Quantum Max Cut on a graph with 13 vertices and 22 edges

On 13 qubits, hᵢⱼ = (1 − SWAPᵢⱼ)/2 projects on a singlet. Bound the top eigenvalue λ of Σ hᵢⱼ over the 22 edges 1–2, 1–10, 2–3, 2–13, 3–4, 3–5, 3–8, 4–5, 5–6, 5–9, 5–10, 6–7, 6–11, 7–8, 8–9, 8–13, 9–10, 9–13, 10–11, 11–12, 11–13, 12–13.

Bounds are rounded outwards (lower ones down, upper ones up). Percentages come from the printed bounds, and the share of λ that the matching achieves is rounded down.

Any state's score bounds λ from below. A maximum cut, {1,3,5,7,9,11,13} | {2,4,6,8,10,12}, misses 3–5, 5–9, 9–13, 11–13, and scores 18/2 as a product state. Singlets on the matching 2–13, 3–8, 4–5, 6–7, 9–10, 11–12 leave 1/4 on the other edges, and score 6 + 16/4 = 10.

From above, a star of d edges has Σh ≤ (d+1)/2, so the positive parts of 2⟨h⟩ − 1 form a fractional matching. Its dual, yᵢ + yⱼ ≥ 1 with y = 1/2 on every vertex, gives λ ≤ (22 + 6.5)/2 = 14.25.

Squares of Hermitian operators are nonnegative, and expand by h² = h and {hᵢⱼ, hᵢₖ} = (hᵢⱼ + hᵢₖ − hⱼₖ)/2. Images are under (1 7)(2 6)(3 11)(4 12)(5 13)(8 10).
  (2 − (h₁,₂ + h₂,₃ + h₂,₁₃))² = 4 − 2(h₁,₂ + h₂,₃ + h₂,₁₃) − 0.5(h₁,₃ + h₁,₁₃ + h₃,₁₃), weight 3, 2 images
  (3 − 2(h₁,₁₀ + h₁₀,₁₁))² = 9 − 6(h₁,₁₀ + h₁₀,₁₁) − 2h₁,₁₁, weight 1, 2 images
  (3 − 2(h₃,₄ + h₃,₅ + h₄,₅))² = 9 − 6(h₃,₄ + h₃,₅ + h₄,₅), weight 1, 2 images
  (3 − 2(h₅,₉ + h₅,₁₀ + h₉,₁₀))² = 9 − 6(h₅,₉ + h₅,₁₀ + h₉,₁₀), weight 1, 2 images
The weighted sum is ≥ 0, with constant 2×3×4 + 2×9 + 2×9 + 2×9 = 78. Dropping non-edges, each coefficient of −h should reach 6:
  1–2, 6–7: 3×2 = 6
  1–10, 7–8: 6
  2–3, 6–11: 3×2 = 6
  2–13, 5–6: 3×2 = 6
  3–4, 11–12: 6
  3–5, 11–13: 6
  3–8, 10–11: 6
  4–5, 12–13: 6
  5–9, 9–13: 6
  5–10, 8–13: 6
  8–9, 9–10: 6
So λ ≤ 78/6 = 13.

Diagonalization certifies 11.7752 ≤ λ ≤ 11.7753. Measured from the lower end, the stars are 21% off and these squares 10%. At level k of a hierarchy, a semidefinite program finds the best sum of squares of degree-k polynomials in Paulis or swaps:
  Pauli level 1 (42 moments): λ ≤ 16.6761, 42% off
  swap level 1 (1137 moments, 0.9 s): λ ≤ 12.2623, 4.1% off
  Pauli level 2 (1137 moments, 2 s): λ ≤ 12.0274, 2.1% off

Uncertified ⟨h⟩ at swap level 1 (in brackets, the top eigenstate), for one edge of each symmetry class: 0.68 (0.65) on 1–2, 0.68 (0.69) on 1–10, 0.63 (0.62) on 2–3, 0.58 (0.57) on 2–13, 0.63 (0.59) on 3–4, 0.24 (0.15) on 3–5, 0.62 (0.64) on 3–8, 0.62 (0.67) on 4–5, 0.55 (0.51) on 5–9, 0.42 (0.49) on 5–10, 0.48 (0.31) on 8–9. The relaxation puts 24.140 on the 78 pairs within {1…13}, where a total spin ≥ 1/2 allows (13 − 1)(13 + 3)/8 = 24. That constraint alone gives 12.2548, closing 2% of the gap.

By the printed squares alone, the matching achieves 10/13 ≥ 76.9% of λ.